Mean inverse distances in the exact ground state of masses 4/3, 1 and ∞ and charges −1, −1 and 4

In the 3D continuum (ħ = 1), three particles with masses 4/3, 1 and ∞ and charges −1, −1 and 4 have
H = 3p₁²/8 + p₂²/2 + 1/r₁₂ − 4/r₁₃ − 4/r₂₃.
E is the bottom of the spectrum, with particle 3 fixed. Bound ⟨1/r₁₂⟩ and ⟨1/r₂₃⟩ in the ground state.

Final and intermediate bounds are rounded outwards (lower ones down, upper ones up), with their coefficients rounded in the safe direction and ⟨r₁₂⟩ up. Percentages come from the printed numbers.

1. A trial state. Any state's mean energy bounds E from above. Put r₁₂ = x + y, r₁₃ = x + z, r₂₃ = y + z, with volume r₁₂r₁₃r₂₃ dx dy dz. For the weight exp(−αx − βy − γz), let Π = αβγ. In units of 1/Π³, the overlap (the integral of 1) is 2(α + β + γ)(αβ + αγ + βγ) − 4Π, and the integral of 1/r₁₂ is 2α²β² + (α + β + γ)Π. By parts, ψ = e^(−F) has ⟨p²⟩ = ⟨∇²F⟩/2. Take ψ = exp(r₁₂/2 − 11r₁₃/2 − 4r₂₃).
ψ² has (α, β, γ) = (10, 7, 19), Π = 1330 and overlap 2·36·393 − 4·1330 = 22976. 1/r₁₂ gives 2·70² + 47880 = 57680, 1/r₁₃ gives 2·190² + 47880 = 120080 and 1/r₂₃ gives 2·133² + 47880 = 83258.
Then p₁² gives −(1/2)·57680 + (11/2)·120080 = 631600 and p₂² gives −(1/2)·57680 + 4·83258 = 304192. The kinetic energy is (3/8)·631600 + (1/2)·304192 = 388946 and the net attraction is −57680 + 4·120080 + 4·83258 = 755672.
Multiplying the exponents by λ gives ⟨H⟩ ≤ 16.9284λ² − 32.8896λ. At λ ≈ 0.9714, E ≤ −32.8896²/(4·16.9284) ≤ −15.975. That's below the threshold −32/3, so a ground state exists.

2. Bazley's bound. Without 1/r₁₂ the ground state is exp(−16r₁₃/3 − 4r₂₃), at −32/3 − 8 = −56/3, and the next level is 6 higher. The bare ground state has ⟨r₁₂⟩ = 3/(32/3) + 3/8 − (3·(16/3)² + 7·(16/3)·4 + 3·4²)/(2·(28/3)³) ≤ 0.4825, so by Cauchy–Schwarz 1/r₁₂ is at least 1/0.4825 times its projector. That lifts this one state and leaves the next level where it is.
E ≥ −56/3 + min(1/0.4825, 6) = −9608/579 ≥ −16.595.

3. Varying the repulsion. The ground state is a trial state for H + s/r₁₂, so a lower bound L on that gives s⟨1/r₁₂⟩ ≥ L + 15.975.
s = −1: L = −56/3 ≥ −18.667, so ⟨1/r₁₂⟩ ≤ 2.70.
s = −0.5: L = −56/3 + min((1/2)/0.4825, 6) ≥ −17.631, so ⟨1/r₁₂⟩ ≤ 3.32.
s = 0.9: L = −56/3 + min(1.9/0.4825, 6) ≥ −14.729, so ⟨1/r₁₂⟩ ≥ 1.38.
s = 1.8: L = −56/3 + min(2.8/0.4825, 6) ≥ −12.864, so ⟨1/r₁₂⟩ ≥ 1.72.
s = 3.2: L = −56/3 + min(4.2/0.4825, 6) ≥ −12.667, so ⟨1/r₁₂⟩ ≥ 1.03.

4. Varying particle 2's attraction. The same works for H + s/r₂₃. For 1s exponents a and b, ⟨r₁₂⟩ = 3/(2a) + 3/(2b) − (3a² + 7ab + 3b²)/(2(a + b)³).
s = −2: the exponent becomes 6 and ⟨r₁₂⟩ ≤ 0.3880; L = −32/3 − 6²/2 + min(1/0.3880, 8) ≥ −26.090, so ⟨1/r₂₃⟩ ≤ 5.06.
s = −1: the exponent becomes 5 and ⟨r₁₂⟩ ≤ 0.4241; L = −32/3 − 5²/2 + min(1/0.4241, 8) ≥ −20.809, so ⟨1/r₂₃⟩ ≤ 4.84.
s = 1: the exponent becomes 3 and ⟨r₁₂⟩ ≤ 0.5875; L = −32/3 − 3²/2 + min(1/0.5875, 3.375) ≥ −13.465, so ⟨1/r₂₃⟩ ≥ 2.51.
s = 2: the exponent becomes 2 and ⟨r₁₂⟩ ≤ 0.8132; L = −32/3 − 2²/2 + min(1/0.8132, 1.5) ≥ −11.437, so ⟨1/r₂₃⟩ ≥ 2.26.

5. The virial theorem. The kinetic energy is T = −E ≥ 15.975, and dilating the bare bound −56/3 limits the attraction to 2√((56/3)T). The repulsion is the attraction less 2T, and that limit falls for T > 14/3, so ⟨1/r₁₂⟩ ≤ 2(√((56/3)·15.975) − 15.975) ≤ 2.59.

Result: 1.72 ≤ ⟨1/r₁₂⟩ ≤ 2.59 and 2.51 ≤ ⟨1/r₂₃⟩ ≤ 4.84. The trial state has 2.44 and 3.52, and the widths are 35.7% and 66.2% of those, against 3.9% for the energy. A large basis gives 2.47 and 3.55 (uncertified).

Second case. Three particles with masses 4/3, 1 and ∞ and charges −3/4, −1 and 4 have
H = 3p₁²/8 + p₂²/2 + 3/(4r₁₂) − 3/r₁₃ − 4/r₂₃.

1. A trial state. Take ψ = exp(r₁₂/2 − 5r₁₃ − 5r₂₃).
ψ² has (α, β, γ) = (9, 9, 20), Π = 1620 and overlap 2·38·441 − 4·1620 = 27036. 1/r₁₂ gives 2·81² + 61560 = 74682, 1/r₁₃ gives 2·180² + 61560 = 126360 and 1/r₂₃ gives 2·180² + 61560 = 126360.
Then p₁² gives −(1/2)·74682 + 5·126360 = 594459 and p₂² gives −(1/2)·74682 + 5·126360 = 594459. The kinetic energy is (3/8)·594459 + (1/2)·594459 = 4161213/8 and the net attraction is −(3/4)·74682 + 3·126360 + 4·126360 = 1657017/2.
Multiplying the exponents by λ gives ⟨H⟩ ≤ 19.2393λ² − 30.6446λ. At λ ≈ 0.7964, E ≤ −30.6446²/(4·19.2393) ≤ −12.202. That's below the threshold −8, so a ground state exists.

2. Bazley's bound. Without 3/(4r₁₂) the ground state is exp(−4r₁₃ − 4r₂₃), at −6 − 8 = −14, and the next level is 9/2 higher. The bare ground state has ⟨r₁₂⟩ = 35/(16·4) = 35/64, so by Cauchy–Schwarz 3/(4r₁₂) is at least (3/4)/(35/64) times its projector.
E ≥ −14 + min((3/4)/(35/64), 9/2) = −442/35 ≥ −12.629.

3. Varying the repulsion. The ground state is a trial state for H + s/r₁₂, so a lower bound L on that gives s⟨1/r₁₂⟩ ≥ L + 12.202.
s = −0.75: L = −14, so ⟨1/r₁₂⟩ ≤ 2.40.
s = −0.375: L = −14 + min((3/8)/0.5469, 9/2) ≥ −13.315, so ⟨1/r₁₂⟩ ≤ 2.97.
s = 0.85: L = −14 + min(1.6/0.5469, 9/2) ≥ −11.075, so ⟨1/r₁₂⟩ ≥ 1.32.
s = 1.65: L = −14 + min(2.4/0.5469, 9/2) ≥ −9.612, so ⟨1/r₁₂⟩ ≥ 1.56.
s = 2.85: L = −14 + min(3.6/0.5469, 9/2) = −9.5, so ⟨1/r₁₂⟩ ≥ 0.948.

4. Varying particle 2's attraction. The same works for H + s/r₂₃.
s = −2: the exponent becomes 6 and ⟨r₁₂⟩ ≤ 0.463; L = −6 − 6²/2 + min((3/4)/0.463, 4.5) ≥ −22.381, so ⟨1/r₂₃⟩ ≤ 5.09.
s = −0.9: the exponent becomes 4.9 and ⟨r₁₂⟩ ≤ 0.4987; L = −6 − 4.9²/2 + min((3/4)/0.4987, 4.5) ≥ −16.502, so ⟨1/r₂₃⟩ ≤ 4.78.
s = 0.9: the exponent becomes 3.1 and ⟨r₁₂⟩ ≤ 0.6303; L = −6 − 3.1²/2 + min((3/4)/0.6303, 3.60375) ≥ −9.616, so ⟨1/r₂₃⟩ ≥ 2.87.
s = 2: the exponent becomes 2 and ⟨r₁₂⟩ ≤ 0.8565; L = −6 − 2²/2 + min((3/4)/0.8565, 1.5) ≥ −7.125, so ⟨1/r₂₃⟩ ≥ 2.53.

5. The virial theorem. The kinetic energy is T = −E ≥ 12.202, and dilating the bare bound −14 limits the attraction to 2√(14T). The repulsion is the attraction less 2T, and that limit falls for T > 7/2, so ⟨1/r₁₂⟩ ≤ 2(√(14·12.202) − 12.202)/(3/4) ≤ 2.32.

Result: 1.56 ≤ ⟨1/r₁₂⟩ ≤ 2.32 and 2.87 ≤ ⟨1/r₂₃⟩ ≤ 4.78. The trial state has 2.20 and 3.72, and the widths are 34.5% and 51.3% of those, against 3.5% for the energy. A large basis gives 2.23 and 3.77 (uncertified).